Gap between bands −2 and −1 in the continuum model of graphene twisted by 2°

Write wave vectors in the basis of two unit moiré reciprocal vectors, the second 60° anticlockwise of the first, so that G has integer entries and K = (1/3, 1/3). In one valley and in meV, layer 1 has 600 σ·p with p = k + G + K, and layer 2 has 600 σ·p with p = k + G − K. Tunnelling from 2 to 1 is T = Σ (120 σ·n) exp(iq·r), over q = (−1/3, −1/3), (2/3, −1/3), (−1/3, 2/3), where n is q's direction turned anticlockwise by 90°. Number the bands in order as …, −1, 1, …, continuing from the bare cones. Bound Δ = min E₋₁(k) − max E₋₂(k).

Bounds, including those on ‖W‖ and |k| below, are rounded outwards (lower ones down, upper ones up). Percentages and bounds on Δ come from the printed numbers.

T has two off-diagonal entries, each 120 times a sum of three phases. So W, which is all of H but the kinetic term, has ‖W‖ ≤ 3×120 = 360.

H has no lowest level, so a truncated matrix A gives no bound by itself. In the window |E| < 360, and for |k| ≤ 0.578, an omitted wave keeps a margin d = 600(|G ± K| − 0.578) − 360 − 360. If every d is positive, the omitted block of H − E has an inverse between ±1/d, even while W is being switched on. So by the Schur complement, with N states kept, bands −2 and −1 lie between levels N/2 − 1 and N/2 of A − R and the same levels of A + R, where R = Σ W|p⟩⟨p|W/d over the omitted states. A bound counts only if it falls inside the window. Where a coarse search puts the edges:

states | least d | E₋₂ at Γ, in A | certified | E₋₁ at Γ, in A | certified
24 | 600(√(7/3) − 0.578) − 720 ≈ −150 | −241.8 | no bound | −124.0 | no bound
48 | 600(√(13/3) − 0.578) − 720 ≈ 182 | −241.73 | [−241.79, −241.66] | −123.98 | [−124.05, −123.91]
108 | 600(√(25/3) − 0.578) − 720 ≈ 665 | −241.74 | [−241.74, −241.73] | −123.99 | [−124.00, −123.99]

In A, E₋₂ is too low with 24 states, and E₋₁ is too high with 48 states. Threefold rotations leave 1/3 of the zone, a polygon with corners Γ = (0, 0), M′ = (1/2, −1/2), M = (0, 1/2), K′ = (2/3, −1/3) and K = (1/3, 1/3).

k | bare cones | E₋₂ | E₋₁
Γ | −346, −346 | [−242, −241] | [−124, −123]
M′ | −173, −173 | [−255, −254] | [−57, −56]
K | −346, 0 | [−313, −312] | [−1, 1]
K′ | −346, 0 | [−313, −312] | [−1, 1]

A is affine in k. On a triangle, the top Ritz value of A + R in the centre's states up to band −2 is convex, and so greatest at a corner. Six triangles give E₋₂ ≤ −196:

corners | top Ritz value there
Γ, M, (1/6, 1/6) | −196, −217, −251
Γ, (1/3, −1/6), K | −196, −223, −245
Γ, M′, (1/3, −1/6) | −196, −217, −251
(1/6, 1/6), M, K | −246, −231, −303
(1/3, −1/6), M′, K′ | −246, −231, −303
(1/3, −1/6), K′, K | −238, −276, −212

For E₋₁, add to A − R a large multiple of the projector on the centre's states up to band −2. By its rank, the least eigenvalue is still at most the level that bounds E₋₁. That is concave, and so least at a corner. Six triangles give E₋₁ ≥ −166:

corners | least eigenvalue there
Γ, M, (1/6, 1/6) | −166, −80, −84
Γ, (1/3, −1/6), K | −166, −113, −79
Γ, M′, (1/3, −1/6) | −166, −80, −84
(1/6, 1/6), M, K | −86, −78, −16
(1/3, −1/6), M′, K′ | −86, −78, −16
(1/3, −1/6), K′, K | −91, −49, −110

Conversely, E₋₂ ≥ −241.738 at Γ and E₋₁ ≤ −123.990 there too, so Δ ≤ 117.748. The slack is the distance to that, as a share of its size. Now bisect the worst cell repeatedly, each half keeping its parent's bound if that is better.

triangles | max E₋₂ ≤ | min E₋₁ ≥ | Δ ≥ | slack | time
6 + 6 | −196 | −166 | 30 | 75% | 0.2 s
24 + 24 | −231 | −127 | 104 | 12% | 1.1 s
100 + 100 | −241.654 | −123.991 | 117.663 | 0.072% | 4.8 s

So 117.663 ≤ Δ ≤ 117.748 meV. Discarding the cells whose bounds rule them out puts the minimum within 0.00015 of Γ, up to symmetry.